Temple's bound for an excited level of H₇⁶⁺ as a piece of the face-centred cubic lattice

Nuclei 1–7, each of charge 1, are fixed at (0,0,0), (0,1,1), (1,0,1), (1,1,2), (1,2,1), (2,1,1) and (2,2,0), in units of 2/√2. An electron in ℝ³, at distances r₁, …, r₇ from them, has H = −½Δ − 1/r₁ − … − 1/r₇ in atomic units. We enclose the lowest level E that transforms like x−y under C₂v, about the centroid, from a trial function's mean ⟨H⟩ and variance σ².

Bounds are rounded outwards (lower ones down, upper ones up), and gaps come from the printed numbers. Each basis's ⟨H⟩ and Eckart's numerator are rounded up, and ρ and Eckart's denominator down.

The point group C₂v makes the sites within {1,7} and {2,3,5,6} equivalent. The distances, which the sums use unrounded, are
site | to 1 | to 2 | to 3 | to 4 | to 5 | to 6 | to 7 | others' charge/distance, summed
1 | 0 | 2 | 2 | 3.46 | 3.46 | 3.46 | 4 | 2.12
2 | 2 | 0 | 2 | 2 | 2 | 2.83 | 3.46 | 2.64
4 | 3.46 | 2 | 2 | 0 | 2 | 2 | 3.46 | 2.58

All trial functions below have E's symmetry. If ρ is at most the next level of that symmetry, then ⟨(H−E)(H−ρ)⟩ ≥ 0, so E ≥ ⟨H⟩ − σ²/(ρ − ⟨H⟩) once ⟨H⟩ < ρ. Birman–Schwinger with N Sturmian shells on each of the 7 sites and a bounded tail certifies these floors under the first three such levels:
N | lowest | second | third | time
2 | −4.51 | −3.31 | −3.23 | 20 ms
4 | −3.00 | −1.97 | −1.81 | 20 ms
6 | −2.88 | −1.88 | −1.62 | 40 ms
8 | −2.87 | −1.87 | −1.60 | 0.1 s
12 | −2.86 | −1.87 | −1.59 | 1.6 s
13 | −2.854 | −1.864 | −1.588 | 2.7 s
So take ρ = −1.87.

As a first trial function u, add up
4e^(−0.25rᵢ²) + 10e^(−1.2rᵢ²) + 3e^(−8rᵢ²) for i = 2,5, and its negative for i = 3,6.
With T = −½Δ and V = T − H, normalized u has ⟨T⟩ = 1.072, ⟨V⟩ = 3.845, ‖Tu‖² = 2.692, 2⟨Tu,Vu⟩ = 11.290 and ⟨V²⟩ = 16.791. So ⟨H⟩ is in [−2.774, −2.773] and σ² = ‖Hu‖² − ⟨H⟩² ≈ 2.692 − 11.290 + 16.791 − 7.692, from unrounded integrals, is at most 0.501, which gives E ≥ −2.774 − 0.501/0.903 ≥ −3.33.

Now give each site Gaussians with exponents 0.025×2.5ʲ, j = 0–32 for s, 0–16 for p, 0–7 for d and 2–5 for f, and keep their combinations of that symmetry; the interval integrals take 17 s. Temple uses the Ritz vector, and Lehmann's bound is Temple's maximized over the basis, which grows in j or in angular momentum, whichever gives the smaller σ². The split is the percentage of σ² within 0.08 of a site, from 0.08 to 0.8, and beyond 0.8 (uncertified).
basis | size | ⟨H⟩ | σ² ≤ | split | Temple | Lehmann | its gap/(−E)
s, j≤4 | 5 | −2.779 | 0.663 | 38/49/13 | −3.51 | −3.30 | 18%
s, j≤7 | 8 | −2.806 | 0.347 | 67/17/16 | −3.18 | −3.09 | 10%
s, j≤11 | 12 | −2.807 | 0.138 | 36/22/42 | −2.96 | −2.94 | 4.7%
sp, j≤11 | 72 | −2.8498 | 0.0543 | 85/7/8 | −2.906 | −2.897 | 1.7%
sp, j≤16 | 102 | −2.84981 | 0.0133 | 39/28/33 | −2.8634 | −2.8595 | 0.34%
spd, j≤16 | 166 | −2.85088 | 0.00503 | 91/4/5 | −2.8561 | −2.8559 | 0.18%
spd, j≤21 | 171 | −2.850883 | 0.000974 | 55/18/27 | −2.85188 | −2.85171 | 0.029%
spdf, j≤21 | 219 | −2.850916 | 0.000497 | 95/2/3 | −2.85143 | −2.85141 | 0.017%
spdf, j≤26 | 224 | −2.8509164 | 7.38×10⁻⁵ | 66/12/22 | −2.850992 | −2.850986 | 0.0024%
spdf, j≤32 | 230 | −2.8509164 | 3.01×10⁻⁵ | 16/31/53 | −2.850948 | −2.850941 | 0.00086%
In the last row Temple's bound is 3.01×10⁻⁵/0.981 ≈ 3.1×10⁻⁵ under ⟨H⟩, and beats the Sturmian floor −2.854.

Raising the top exponent from 5.7×10⁶ to 5.6×10⁸ divides σ² by 6.7 and lifts Temple's bound by 0.00044, while the unrounded ⟨H⟩ moves by less than 10⁻⁹.

Leaving out some of the 230 functions moves the two unrounded bounds as follows:
left out | ⟨H⟩ rises by | Lehmann falls by
j>11 | 2.8×10⁻⁶ | 0.043
exponents up to 0.0625 | 1.5×10⁻⁷ | 4.5×10⁻⁷
p | 0.00078 | 0.0067
d | 0.00057 | 0.0019
f | 3.3×10⁻⁵ | 0.00029
those on {1,7} | 6.7×10⁻⁵ | 0.00037
those on {2,3,5,6} | 0.080 | 0.39
those on {4} | 0.00020 | 0.00094

The second level's floor from N = 2, −3.31, is under E itself and can't serve as ρ. With ρ = −1.97 from N = 4, Temple's last gap would be 3.4×10⁻⁵ in place of 3.1×10⁻⁵. Lehmann's method with two levels under ρ = −1.59 gives E ≥ −2.850936. Its floor for the second level of this symmetry, with the second Ritz value, puts that level in [−1.86383, −1.86367], which is [0.98708, 0.98727] above E. By Eckart's inequality, at most (⟨H⟩ − E)/(ρ − E) ≤ 2.0×10⁻⁵/0.980 ≤ 2.1×10⁻⁵ of the last Ritz vector's squared norm lies outside the true state. Altogether −2.850936 ≤ E ≤ −2.8509164.